Seven quantum particles joined as a network of 15 bonds: bounds from springs

Seven distinguishable particles of mass 1 move in the one-dimensional continuum at zero total momentum. They are bonded along 12, 14, 16, 17, 24, 25, 27, 35, 36, 37, 45, 46, 47, 57, 67, and H = Σpᵢ²/2mᵢ + Σ_bonds v(r), with ħ = 1. Bound the ground-state energy E for v = ln r and v = r.

Bounds are rounded outwards (lower ones down, upper ones up), and the constants in their formulas in the safe direction. Percentages come from the printed numbers.

If the kinetic energy is at least Σap², with each p conjugate to its bond, then E is at least the sum of the lowest levels e(a) of ap² + v. The naive split divides each particle's 1/2m equally among its bonds. Any springs kr²/2 on the bonds give a split that wastes nothing: if their ground state has ⟨r²⟩ = (1/2)D on a bond, then a = kD²/2 and p = Σₗ⟨rₗ·r⟩pₗ/⟨r²⟩ (optimized Hall–Post). In the tables D, a and e are rounded down in turn, and sums count each bond of a row. For k = 1 the normal modes' z = ω² solve (z − 5)(z − 7)(z² − 9z + 17)(z² − 9z + 19) = 0, and are 2.70, 3.38, 5, 5.62, 6.30, 7, so Σω = ΣD ≈ 13.24.
bonds | naive a | D | a
12 | 1/8 + 1/8 = 1/4 | 0.911165 | 0.415110
14, 24 | 1/8 + 1/10 = 9/40 | 0.862870 | 0.372272
16, 25 | 1/8 + 1/8 = 1/4 | 0.913810 | 0.417524
17, 27 | 1/8 + 1/12 = 5/24 | 0.841820 | 0.354330
35, 36 | 1/6 + 1/8 = 7/24 | 0.977725 | 0.477973
37 | 1/6 + 1/12 = 1/4 | 0.909634 | 0.413717
45, 46 | 1/10 + 1/8 = 9/40 | 0.879049 | 0.386363
47 | 1/10 + 1/12 = 11/60 | 0.792830 | 0.314289
57, 67 | 1/8 + 1/12 = 5/24 | 0.839871 | 0.352691

For v = ln r, scaling gives e(a) ≥ −0.529838 + (ln a)/2. The best springs obey k ∝ 1/D, solved by iteration (0.06 s) and rounded.
bond | naive e | e at k = 1 | tuned k | D | a | e
12 | −1.2230 | −0.9695 | 0.84 | 0.97678 | 0.40072 | −0.9871
14 (×2) | −1.2757 | −1.0240 | 0.9 | 0.91279 | 0.37493 | −1.0204
16 (×2) | −1.2230 | −0.9666 | 0.83 | 0.98648 | 0.40385 | −0.9832
17 (×2) | −1.3142 | −1.0487 | 0.93 | 0.88632 | 0.36528 | −1.0334
35 (×2) | −1.1460 | −0.8990 | 0.75 | 1.09701 | 0.45128 | −0.9277
37 | −1.2230 | −0.9712 | 0.82 | 1.00378 | 0.41310 | −0.9719
45 (×2) | −1.2757 | −1.0054 | 0.88 | 0.93779 | 0.38695 | −1.0046
47 | −1.3781 | −1.1086 | 1 | 0.82195 | 0.33780 | −1.0725
57 (×2) | −1.3142 | −1.0510 | 0.92 | 0.89392 | 0.36758 | −1.0303
Summing over bonds gives E ≥ −18.9217 (naive), −15.0387 (k = 1) and −15.0307 (tuned k). Parabolas α + 5.91 kr²/2 that touch v lie above it, so envelope theory gives Σα + (1/2)Σω ≤ −19.7752 + 6.1678 × √5.91, and E ≤ −4.7809. A Gaussian with variances sD has ⟨H⟩ ≤ 1.5420/s + 7.5 ln s − 9.9448, so E ≤ −14.3084 at s = 0.206. Write it as exp(−ρ²/4s). Any function of this hyperradius ρ sees at most −1.0280∇² + 15 ln ρ − 22.064 in 6 dimensions, the operator that reproduces those terms, so E ≤ −14.5016.
Thus −15.0307 ≤ E ≤ −14.5016. Relative to ⟨T⟩ = 7.5, the three splits fall short by 59%, 7.2% and 7.1%, and the envelope misses by 130%. Tuning the springs closes 1% of the gap left at k = 1.

For v = r, scaling gives e(a) ≥ 1.01879 a^(1/3). The best springs obey k ∝ 1/√D, solved by iteration (0.06 s) and rounded.
bond | naive e | e at k = 1 | tuned k | D | a | e
12 | 0.641 | 0.759986 | 0.93 | 0.939193 | 0.410168 | 0.756958
14 (×2) | 0.619 | 0.732888 | 0.95 | 0.885665 | 0.372591 | 0.733098
16 (×2) | 0.641 | 0.761456 | 0.92 | 0.945216 | 0.410979 | 0.757456
17 (×2) | 0.603 | 0.720920 | 0.97 | 0.860695 | 0.359286 | 0.724266
35 (×2) | 0.675 | 0.796561 | 0.89 | 1.025317 | 0.467817 | 0.790878
37 | 0.641 | 0.759135 | 0.92 | 0.947039 | 0.412566 | 0.758430
45 (×2) | 0.619 | 0.742021 | 0.94 | 0.905302 | 0.385198 | 0.741274
47 | 0.578 | 0.692672 | 1 | 0.805907 | 0.324743 | 0.700268
57 (×2) | 0.603 | 0.719807 | 0.97 | 0.862025 | 0.360397 | 0.725011
Summing over bonds gives E ≥ 9.380 (naive), 11.159099 (k = 1) and 11.159622 (tuned k). Parabolas α + 1.83 kr²/2 that touch v lie above it, so envelope theory gives Σα + (1/2)Σω ≤ 4.356 + 6.421 × √1.83, and E ≤ 13.043. A Gaussian with variances sD has ⟨H⟩ ≤ 1.6053/s + 11.416 √s, so E ≤ 11.220 at s = 0.429. Functions of its hyperradius see at most −1.0702∇² + 4.8580 ρ in 6 dimensions, so E ≤ 11.201.
Thus 11.159622 ≤ E ≤ 11.201. Relative to the best upper bound, the three splits fall short by 16%, 0.37% and 0.37%, and the envelope misses by 16%. Tuning the springs closes 1% of the gap left at k = 1.